Closed-walk bounds for the Kitaev model on the doubly decorated honeycomb lattice, K = (3, 1)

Spins 1/2, with their three Pauli matrices Γ, sit on the infinite honeycomb lattice with two extra sites in a row on every bond. Its 2D cell has eight sites (A1, A2, B1 to B6), and B6(−1,0) is B6 shifted by (−1,0) cells. Each cell's nine bonds form two symmetry classes:
class 1, K₁ = 3: A1–B1, A1–B2, A1–B3, A2–B4, A2–B5, A2–B6 (making three-arm stars)
class 2, K₂ = 1: B1–B4, B2–B6(−1,0), B3–B5(0,−1) (making dimers)
A site uses a different Γ for each of its bonds in H = Σ K ΓᵢΓⱼ. Bound the ground-state energy per site, e, without assuming a flux sector.

Bounds are rounded outwards (lower ones down, upper ones up). Gaps come from the printed bounds.

Kitaev's mapping turns H into free Majorana fermions with conserved bond signs uᵢⱼ = −uⱼᵢ = ±1. For the best signs, e = −⟨|ε|⟩/2, averaged over the eigenvalues ε of Mᵢⱼ = iKuᵢⱼ. Row sums show |ε| ≤ 9. The moments μₙ = ⟨εⁿ⟩ count closed walks, and odd loops cancel against their reverses. Let w₁ be the mean product of iu around these loops, from −1 (π flux) to 1:
w₁: A1–B1–B4–A2–B6–B2(1,0)–A1(1,0)–B3(1,0)–B5(1,−1)–A2(1,−1)–B4(1,−1)–B1(1,−1)–A1(1,−1)–B2(1,−1)–B6(0,−1)–A2(0,−1)–B5(0,−1)–B3, one 18-site loop a cell
With ΣK² = 27 at A1 and 10 at B1,
  μ₂ = 57/4
  μ₄ = 1569/4
  μ₆ = 22317/2
  μ₈ = 1283745/4
  μ₁₀ = 37278417/4
  μ₁₂ = 546049959/2
  μ₁₄ = 32252084985/4
  μ₁₆ = 959432023425/4
  μ₁₈ = 14364372912027/2 + (4782969/2)w₁
  μ₂₀ = 865307945261649/4 + 446410440w₁

Cauchy–Schwarz gives e ≥ −√μ₂/2 ≥ −1.8875. An even polynomial that touches t = |ε| from above at 1 and 11/2 uses more:
  23111 + 26295t² − 1088t⁴ + 16t⁶ − 48334t = (t − 1)²(2t − 11)²(191 + 52t + 4t²) ≥ 0.
Averaging gives 48334⟨|ε|⟩ ≤ 598331/4 for any flux. So e ≥ −598331/386672 > −1.5474.

For a trial sector, take u = 1 along each bond as listed. Then w₁ = 1, and this sector has μ₄ = 1569/4 and μ₆ = 22317/2. Hölder's inequality gives e ≤ −√(μ₂³/μ₄)/2 ≤ −1.3580, and polynomials under |ε| of degree 8, 12, 16, 20 and 60 give −1.3968, −1.4852, −1.4933, −1.4940 and −1.5059. An uncertified band sum is −1.5064.

Any even polynomial above |ε| on [0, 9] bounds e from below once every loop is given its worst flux. A linear program picks one of each degree, and Sturm's theorem checks it. The last two columns describe the uncertified optimum.
degree | loop types | e ≥ | relative gap to −1.5059 | touches at t | w₁
2 | 0 | −1.8875 | 25% | 3.8 | –
4 | 0 | −1.8039 | 20% | 3.4, 9.0 | –
6 | 0 | −1.5416 | 2.4% | 1.0, 5.3 | –
8 | 0 | −1.5342 | 1.9% | 0.9, 5.3, 9.0 | –
10 | 0 | −1.5186 | 0.84% | 0.8, 5.0, 5.5 | –
12 | 0 | −1.5184 | 0.83% | 0.8, 4.9, 5.5, 9.0 | –
14 | 0 | −1.5169 | 0.73% | 0.8, 2.9, 5.0, 5.6 | –
16 | 0 | −1.5165 | 0.70% | 0.8, 2.6, 5.0, 5.6 | –
18 | 1 | −1.5097 | 0.25% | 0.5, 1.0, 4.9, 5.3, 5.6 | 1
20 | 1 | −1.5092 | 0.22% | 0.5, 1.0, 4.9, 5.3, 5.6 | 1

The best lower bound is the table's entry for degree 20, from a separate polynomial that isn't printed. So −1.5092 ≤ e ≤ −1.5059. The 0.0033 between the bounds is too wide for this energy argument to fix the sign of w₁.